Is the CCSD density matrix that of any state? Cyclopropenethione (C₃H₂S) with C1–S at 2.8 Å, (10e, 10o)

The model geometry is planar C2v, with these bond lengths in Å: C1–S 1.62; C1–C2, C1–C3 1.43; C2–C3 1.33; C2–H1, C3–H2 1.09. Angle: H1–C2–C1 151°. From there C1–S is set to 2.8 Å, the pieces moving rigidly. H is the Coulomb Hamiltonian of 10 electrons in the 10 natural orbitals of a ¹A₁ CASSCF/def2-SVP solution, with 13 inner orbitals (8 a₁, 1 b₁, 4 b₂) kept full. This finite model is defined by its integrals in double precision, and its lower bounds say nothing about the continuum.

Orbitals (C2v labels; main atomic weights):
1 (a₁): σ(C–H); H 1s 41%, C2/C3 2p 35%
2 (b₂): σ(C–H); H 1s 42%, C2/C3 2p 36%
3 (a₁): on C1; C1 2s 48%, C1 2p 39%
4 (b₁): π(C–C); C2/C3 2p 78%, C1 2p 21%
5 (b₁): S 3pπ
6 (a₁): S 3p
7 (b₁): π*(C1–C2, C1–C3); C1 2p 77%, C2/C3 2p 20%
8 (a₂): π*(C2–C3); C2/C3 2p 100%
9 (a₁): σ*(C–H); H 1s 56%, C2/C3 2s 23%
10 (b₂): σ*(C–H); H 1s 56%, C2/C3 2p 23%

The determinant Φ with occupations |2222200000⟩ lies at −511.8429 hartree. E is H's lowest singlet eigenvalue, in millihartree (mEh) from there, and −E will be called the correlation energy. Which positivity conditions do the CCSD moments break, and does that take the CCSD energy below E?

Energy bounds are rounded outwards (lower ones down, upper ones up), and the Hartree–Fock, MP2, CCSD and CCSD(T) energies towards E. The bounds' gaps, and the percentages that follow, come from the printed numbers.

⟨H⟩ is linear in the one- and two-electron density matrices (the moments), so its minimum under conditions that every state obeys is a lower bound, here certified in interval arithmetic. The minimizing moments are called the optimum. With annihilators a, occupations n = a†a and their total N, ⟨B†B⟩ ≥ 0 for any linear combination B of monomials aa (D), a†a† (Q) or a†a (G). For aaa (T1) or a†aa (T2), the three-electron terms cancel in ⟨B†B + BB†⟩ ≥ 0. The moments are spin-invariant, and obey the sum rules ⟨X(N − 10)⟩ = ⟨XS_z⟩ = 0 for X = 1 or a†a.

Full CI (4,960 ¹A₁ functions) gives a state Ψ with the leading weights |2222200000⟩ 0.847, |2222020000⟩ 0.080, |2220200200⟩ 0.016, |2202202000⟩ 0.012, |2212111000⟩ 0.011, |1122200011⟩ 0.0065. Another singlet lies only about 21 mEh higher, so an optimum may resemble a mixture of states more than Ψ. Ψ proves E ≤ −83.973 and is numerically exact, so a lower bound's gap to that is its own slack. MP2, CCSD (iterated from the CISD amplitudes) and CCSD(T) are floating-point values for the same H, on the restricted Hartree–Fock solution that Φ relaxes to. Its HOMO–LUMO gap is 0.37 hartree. In mEh from Φ, it lies at −1.883, MP2 at −50.430, CCSD at −82.633 and CCSD(T) at −83.382.

The CCSD moments are symmetrized matrix elements between its left (Λ) and right states. They obey the sum rules and give its energy, but since the two states differ, squares need not be positive. Like the optima, they are uncertified. In this selection, n with no arrow counts both spins, and S is an orbital's spin.
rounded mean of | Ψ | CCSD | DQG+T1+T2 | DQG
n₁ | 1.982 | 1.982 | 1.982 | 1.976
n₂ | 1.981 | 1.982 | 1.981 | 1.977
n₃ | 1.950 | 1.954 | 1.946 | 1.893
n₄ | 1.948 | 1.951 | 1.946 | 1.925
n₅ | 1.817 | 1.830 | 1.806 | 1.744
n₆ | 0.191 | 0.177 | 0.202 | 0.263
n₇ | 0.053 | 0.049 | 0.057 | 0.100
n₈ | 0.043 | 0.041 | 0.044 | 0.078
n₉ | 0.018 | 0.018 | 0.018 | 0.022
n₁₀ | 0.017 | 0.017 | 0.017 | 0.021
a†₆↑a†₆↓a₅↓a₅↑ | −0.276 | −0.268 | −0.277 | −0.232
a†₈↑a†₈↓a₄↓a₄↑ | −0.134 | −0.132 | −0.134 | −0.155
a†₇↑a†₇↓a₃↓a₃↑ | −0.118 | −0.115 | −0.119 | −0.149
S₃·S₆ | −0.010 | −0.009 | −0.012 | −0.025
S₅·S₇ | −0.008 | −0.008 | −0.010 | −0.036

An eigenvalue is the least value of a condition's mean square over B with coefficients of norm 1. For the CCSD moments:
condition | eigenvalue | its operator B
D | −0.00021 | 0.78 a₇↓a₇↑ − 0.50 a₈↓a₈↑ − 0.34 a₆↓a₆↑ − 0.10 a₅↓a₅↑ + …
Q | −0.00033 | 0.68 a†₃↑a†₅↓ − 0.68 a†₃↓a†₅↑ + 0.18 a†₅↑a†₆↓ − 0.18 a†₅↓a†₆↑ + …
G | −0.00045 | 0.67 a†₅↑a₇↑ + 0.67 a†₅↓a₇↓ − 0.15 a†₄↑a₇↑ − 0.15 a†₄↓a₇↓ + 0.12 a†₃↑a₆↑ + …
T1 | −0.00004 | 0.66 a₇↓a₆↑a₅↑ − 0.46 a₇↑a₆↑a₅↓ + 0.44 a₆↓a₆↑a₃↑ + 0.34 a₇↓a₇↑a₃↑ − 0.20 a₇↑a₆↓a₅↑ + …
T2 | −0.0012 | 0.46 n₅↓a₅↑ − 0.43 n₆↓a₅↑ − 0.40 n₆↑a₅↑ + 0.37 a†₅↓a₆↓a₆↑ − 0.21 a†₇↓a₆↓a₃↑ + …

CCSD violates D, for example on orbitals 3 [on C1], 4 [π(C–C)], 5 [S 3pπ], 6 [S 3p] and 7 [π*(C1–C2, C1–C3)]. Take B₁ = a₄↑a₃↑, B₂ = a₅↑a₃↑ and B₃ = a₇↑a₆↑.
rounded mean of | Ψ | CCSD
B₁†B₁ = n₃↑n₄↑ | 0.95004 | 0.95285
B₂†B₂ = n₃↑n₅↑ | 0.88724 | 0.89385
B₃†B₃ = n₆↑n₇↑ | 0.00433 | 0.00201
B₁†B₂ = n₃↑a†₄↑a₅↑ | 0.00069 | 0.00032
B₁†B₃ = a†₃↑a†₄↑a₇↑a₆↑ | −0.01417 | −0.01288
B₂†B₃ = a†₃↑a†₅↑a₇↑a₆↑ | −0.04113 | −0.04103
For B = B₁ + 3B₂ + 61B₃, the last column gives ⟨B†B⟩ = 0.95285 + 9×0.89385 + 3721×0.00201 + 6×0.00032 − 122×0.01288 − 366×0.04103 = −0.10971, against 8.26895 in Ψ.

CCSD violates Q, for example on orbitals 5 [S 3pπ] and 6 [S 3p]. Take B₁ = a†₆↑a†₆↓ and B₂ = a†₅↑a†₅↓.
rounded mean of | Ψ | CCSD
B₁†B₁ = (1−n₆↑)(1−n₆↓) = 1 − n₆↑ − n₆↓ + n₆↑n₆↓ | 0.89693 | 0.90434
B₂†B₂ = (1−n₅↑)(1−n₅↓) = 1 − n₅↑ − n₅↓ + n₅↑n₅↓ | 0.08548 | 0.07914
B₁†B₂ = a₆↓a₆↑a†₅↑a†₅↓ = a†₅↑a†₅↓a₆↓a₆↑ | −0.27602 | −0.26783
In the last column the cross term's size exceeds the Cauchy–Schwarz limit √(0.90434×0.07914) = 0.26752. For B = 3B₁ + 10B₂, ⟨B†B⟩ = 9×0.90434 + 100×0.07914 − 60×0.26783 = −0.01674, against 0.05917 in Ψ.

CCSD violates G, for example on orbitals 3 [on C1], 5 [S 3pπ], 6 [S 3p] and 7 [π*(C1–C2, C1–C3)]. Take B₁ = a†₆↑a₃↑, B₂ = a†₆↓a₃↓ and B₃ = a†₅↑a₇↑.
rounded mean of | Ψ | CCSD
B₁†B₁ = n₃↑(1−n₆↑) = n₃↑ − n₃↑n₆↑ | 0.89077 | 0.89733
B₂†B₂ = n₃↓(1−n₆↓) = n₃↓ − n₃↓n₆↓ | 0.89077 | 0.89733
B₃†B₃ = (1−n₅↑)n₇↑ = n₇↑ − n₅↑n₇↑ | 0.00778 | 0.00560
B₁†B₂ = a†₃↑a₆↑a†₆↓a₃↓ = −a†₃↑a†₆↓a₆↑a₃↓ | 0.00638 | 0.00611
B₁†B₃ = a†₃↑a₆↑a†₅↑a₇↑ = a†₃↑a†₅↑a₇↑a₆↑ | −0.04113 | −0.04103
B₂†B₃ = a†₃↓a₆↓a†₅↑a₇↑ = a†₃↓a†₅↑a₇↑a₆↓ | −0.05930 | −0.05923
For B = 2B₁ + 3B₂ + 42B₃, the last column gives ⟨B†B⟩ = 4×0.89733 + 9×0.89733 + 1764×0.00560 + 12×0.00611 − 168×0.04103 − 252×0.05923 = −0.20199, against 3.52705 in Ψ.

CCSD violates T2, for example on orbitals 3 [on C1], 4 [π(C–C)], 5 [S 3pπ], 6 [S 3p] and 7 [π*(C1–C2, C1–C3)]. Take B₁ = a†₇↓a₅↑a₃↑, B₂ = a†₆↓a₅↑a₄↑, B₃ = a†₃↓a₇↑a₅↑ and B₄ = a†₅↓a₆↑a₅↑ (braces are anticommutators).
rounded mean of | Ψ | CCSD
{B₁†, B₁} = n₃↑n₅↑(1−n₇↓) + (1−n₃↑)(1−n₅↑)n₇↓ = n₇↓ + n₃↑n₅↑ − n₃↑n₇↓ − n₅↑n₇↓ | 0.883004 | 0.887863
{B₂†, B₂} = n₄↑n₅↑(1−n₆↓) + (1−n₄↑)(1−n₅↑)n₆↓ | 0.882209 | 0.885841
{B₃†, B₃} = (1−n₃↓)n₅↑n₇↑ + n₃↓(1−n₅↑)(1−n₇↑) | 0.097461 | 0.093656
{B₄†, B₄} = n₅↑(1−n₅↓)n₆↑ + (1−n₅↑)n₅↓(1−n₆↑) | 0.007641 | 0.007604
{B₁†, B₂} = −[n₅↑ + (1−n₅↑)]a†₃↑a†₆↓a₇↓a₄↑ = −a†₃↑a†₆↓a₇↓a₄↑ | 0.003239 | 0.002962
{B₁†, B₃} = [n₅↑ + (1−n₅↑)]a†₃↑a†₃↓a₇↓a₇↑ = a†₃↑a†₃↓a₇↓a₇↑ | −0.118042 | −0.115322
{B₁†, B₄} = [n₅↑ + (1−n₅↑)]a†₃↑a†₅↓a₇↓a₆↑ = a†₃↑a†₅↓a₇↓a₆↑ | −0.059299 | −0.059234
{B₂†, B₃} = [n₅↑ + (1−n₅↑)]a†₃↓a†₄↑a₇↑a₆↓ = a†₃↓a†₄↑a₇↑a₆↓ | −0.029744 | −0.027320
{B₂†, B₄} = [n₅↑ + (1−n₅↑)]a†₄↑a†₅↓a₆↓a₆↑ = a†₄↑a†₅↓a₆↓a₆↑ | 0.008071 | 0.007288
{B₃†, B₄} = −[n₅↑ + (1−n₅↑)]a†₅↓a†₇↑a₆↑a₃↓ = −a†₅↓a†₇↑a₆↑a₃↓ | 0.024122 | 0.024206
For B = 3B₁ − B₂ − 16B₃ + 75B₄, the last column gives ⟨B†B + BB†⟩ = 9×0.887863 + 0.885841 + 256×0.093656 + 5625×0.007604 − 6×0.002962 + 96×0.115322 − 450×0.059234 − 32×0.027320 − 150×0.007288 − 2400×0.024206 = −0.038956, against 1.332676 in Ψ.

The lower bounds L are:
conditions | L | gap over −E | seconds
DQ | −1353.253 | 1512% | 0.8
DQG | −108.955 | 30% | 1.0
DQG+T1 | −89.562 | 6.7% | 3.5
DQG+T1+T2 | −84.650 | 0.81% | 21
Each comes with an identity ⟨H⟩ − L = a sum of squares, which holds for any moments that obey the sum rules. Split by condition, the certificates found give, in mEh:
certificate | moments | D | Q | G | T1 | T2 | rounding | ⟨H⟩ − L
DQ | Ψ | 621.269 | 648.010 | – | – | – | 0.001 | 1269.280
DQ | CCSD | 621.930 | 648.690 | – | – | – | 0.000 | 1270.620
DQG | Ψ | 2.636 | 5.493 | 16.853 | – | – | 0.000 | 24.982
DQG | CCSD | 2.975 | 5.854 | 17.493 | – | – | 0.000 | 26.322
DQG+T1 | Ψ | 0.210 | 0.118 | 2.556 | 2.703 | – | 0.002 | 5.589
DQG+T1 | CCSD | 0.370 | 0.330 | 3.154 | 3.074 | – | 0.001 | 6.929
DQG+T1+T2 | Ψ | 0.080 | 0.070 | 0.100 | 0.017 | 0.409 | 0.001 | 0.677
DQG+T1+T2 | CCSD | 0.224 | 0.112 | 0.244 | 0.019 | 1.418 | 0.000 | 2.017

CCSD is at least 1.340 mEh above E (about 1.6% of −E), although no state has its moments. CCSD(T) is at least 0.591 mEh above E (about 0.70% of −E). MP2 is at least 33.543 mEh above E (about 40% of −E).